Ground-state bootstrap of two planar rotors with dipole-like coupling

The angles φⱼ have period 2π, and nⱼ = −i ∂/∂φⱼ has no cut-off. H = 2n₁² + n₂² + V, with
  V = −1.5 cos(φ₁ + φ₂) − 0.5 cos(φ₁ − φ₂) − cos 3φ₁ + cos 3φ₂.
Bound the ground energy E₀ on both sides.

Bounds are rounded outwards (lower ones down, upper ones up). Gaps and growth factors come from the printed numbers.

The ground state is invariant under (φ₁, φ₂) → (−φ₁, −φ₂). For an angle θ, write i[H, θ] = 2κm with [θ, m] = i, and V′ = i[m, V]. The stationarity of m sin tθ is the recursion 2κt⟨m cos tθ m⟩ = ⟨V′ sin tθ⟩ − ½κt³⟨cos tθ⟩. For instance, at t = 1:
  θ = 3φ₁: κ = 18, m = (1/3)n₁, V′ = (3 sin(φ₁ + φ₂) + sin(φ₁ − φ₂) + 6 sin 3φ₁)/6
    ⟨m cos θ m⟩ = (6 − 108⟨cos 3φ₁⟩ + ⟨cos(2φ₁ + φ₂)⟩ + 3⟨cos(2φ₁ − φ₂)⟩ − 3⟨cos(4φ₁ + φ₂)⟩ − ⟨cos(4φ₁ − φ₂)⟩ − 6⟨cos 6φ₁⟩)/432
  θ = φ₁ + φ₂: κ = 3, m = (2n₁ + n₂)/3, V′ = (9 sin(φ₁ + φ₂) + sin(φ₁ − φ₂) + 12 sin 3φ₁ − 6 sin 3φ₂)/6
    ⟨m cos θ m⟩ = (9 − ⟨cos 2φ₁⟩ − 18⟨cos(φ₁ + φ₂)⟩ + ⟨cos 2φ₂⟩ + 12⟨cos(2φ₁ − φ₂)⟩ − 6⟨cos(φ₁ − 2φ₂)⟩ − 9⟨cos(2φ₁ + 2φ₂)⟩ − 12⟨cos(4φ₁ + φ₂)⟩ + 6⟨cos(φ₁ + 4φ₂)⟩)/72
  θ = φ₁ − φ₂: κ = 3, m = (2n₁ − n₂)/3, V′ = 0.5 sin(φ₁ + φ₂) + 0.5 sin(φ₁ − φ₂) + 2 sin 3φ₁ + sin 3φ₂
    ⟨m cos θ m⟩ = (1 − ⟨cos 2φ₁⟩ − 6⟨cos(φ₁ − φ₂)⟩ + ⟨cos 2φ₂⟩ + 4⟨cos(2φ₁ + φ₂)⟩ − 2⟨cos(φ₁ + 2φ₂)⟩ − ⟨cos(2φ₁ − 2φ₂)⟩ − 4⟨cos(4φ₁ − φ₂)⟩ + 2⟨cos(φ₁ − 4φ₂)⟩)/24

For a real periodic F, H is the local energy ε = (H exp F)/exp F plus a positive form in the operators ∂ⱼ − ∂ⱼF. Take
  F = 0.31 cos(φ₁ + φ₂) + 0.12 cos(φ₁ − φ₂) + 0.05 cos 3φ₁ − 0.1 cos 3φ₂
  ∂₁F = −0.31 sin(φ₁ + φ₂) − 0.12 sin(φ₁ − φ₂) − 0.15 sin 3φ₁
  ∂₂F = −0.31 sin(φ₁ + φ₂) + 0.12 sin(φ₁ − φ₂) + 0.3 sin 3φ₂
  ε = −0.23325 + 0.0372 cos 2φ₁ − 0.57 cos(φ₁ + φ₂) − 0.14 cos(φ₁ − φ₂) − 0.0372 cos 2φ₂ − 0.1 cos 3φ₁ − 0.036 cos(2φ₁ + φ₂) − 0.093 cos(2φ₁ − φ₂) + 0.036 cos(φ₁ + 2φ₂) + 0.093 cos(φ₁ − 2φ₂) + 0.1 cos 3φ₂ + 0.14415 cos(2φ₁ + 2φ₂) + 0.0216 cos(2φ₁ − 2φ₂) + 0.093 cos(4φ₁ + φ₂) + 0.036 cos(4φ₁ − φ₂) − 0.093 cos(φ₁ + 4φ₂) − 0.036 cos(φ₁ − 4φ₂) + 0.0225 cos 6φ₁ + 0.045 cos 6φ₂
A sum of squares proves ε ≥ −0.94, so E₀ ≥ −0.94.

At level L, an operator O combines products of up to L of V's exponentials, and of up to L − 1 with one nⱼ. Every state has ⟨O†O⟩ ≥ 0, and the ground state is stationary and has ⟨O†[H, O]⟩ ≥ 0 too. The least and greatest ⟨H⟩ that they allow bound E₀, by exactly checked semidefinite duals. The gap is from the lower bound to the best trial energy, relative to the energy gained from V, −E₀ ≈ 0.469.

L | operators | lower, from ⟨O†O⟩ alone | lower | upper | gap | seconds
1 | 11 | −1.088 | −0.670 | none | 0.43 | 0.08
2 | 59 | −0.4777 | −0.4718 | 1.693 | 0.0053 | 3

Trial states give E₀ ≤ −0.203 (a product state) and E₀ ≤ −0.4693 (all |nⱼ| ≤ 15). With constraints left out at level 2:

restriction | lower | distance from the best trial energy grows by
no exponential multiplies an nⱼ | −0.492 | ×9.1
only multiples of one term's angle | −0.492 | ×9.1
no product of two exponentials | −0.531 | ×25
no new operator uses 3φ₁ | −0.483 | ×5.5
no new operator uses φ₁ + φ₂ | −0.539 | ×28

The constraints bound other means too. The last two columns are uncertified.

mean of | certified at level 2, with ⟨H⟩ ≤ the trial energy | an optimum of ⟨O†O⟩ ≥ 0 at level 1 | product state
cos(φ₁ − φ₂) | [0.156, 0.206] | 0.51 | 0.32
cos(φ₁ + φ₂) | [0.412, 0.436] | 0.59 | 0.32
cos 3φ₁ | [0.0520, 0.0613] | 0.27 | 0.048
cos 3φ₂ | [−0.130, −0.109] | −0.33 | −0.15
n₁² | [0.118, 0.136] | 0.18 | 0.15
n₁n₂ | [0.073, 0.087] | 0.046 | 0 within 10⁻⁴
n₂² | [0.163, 0.200] | 0.29 | 0.35

Second-order perturbation theory gives −0.5000, which is provably too low.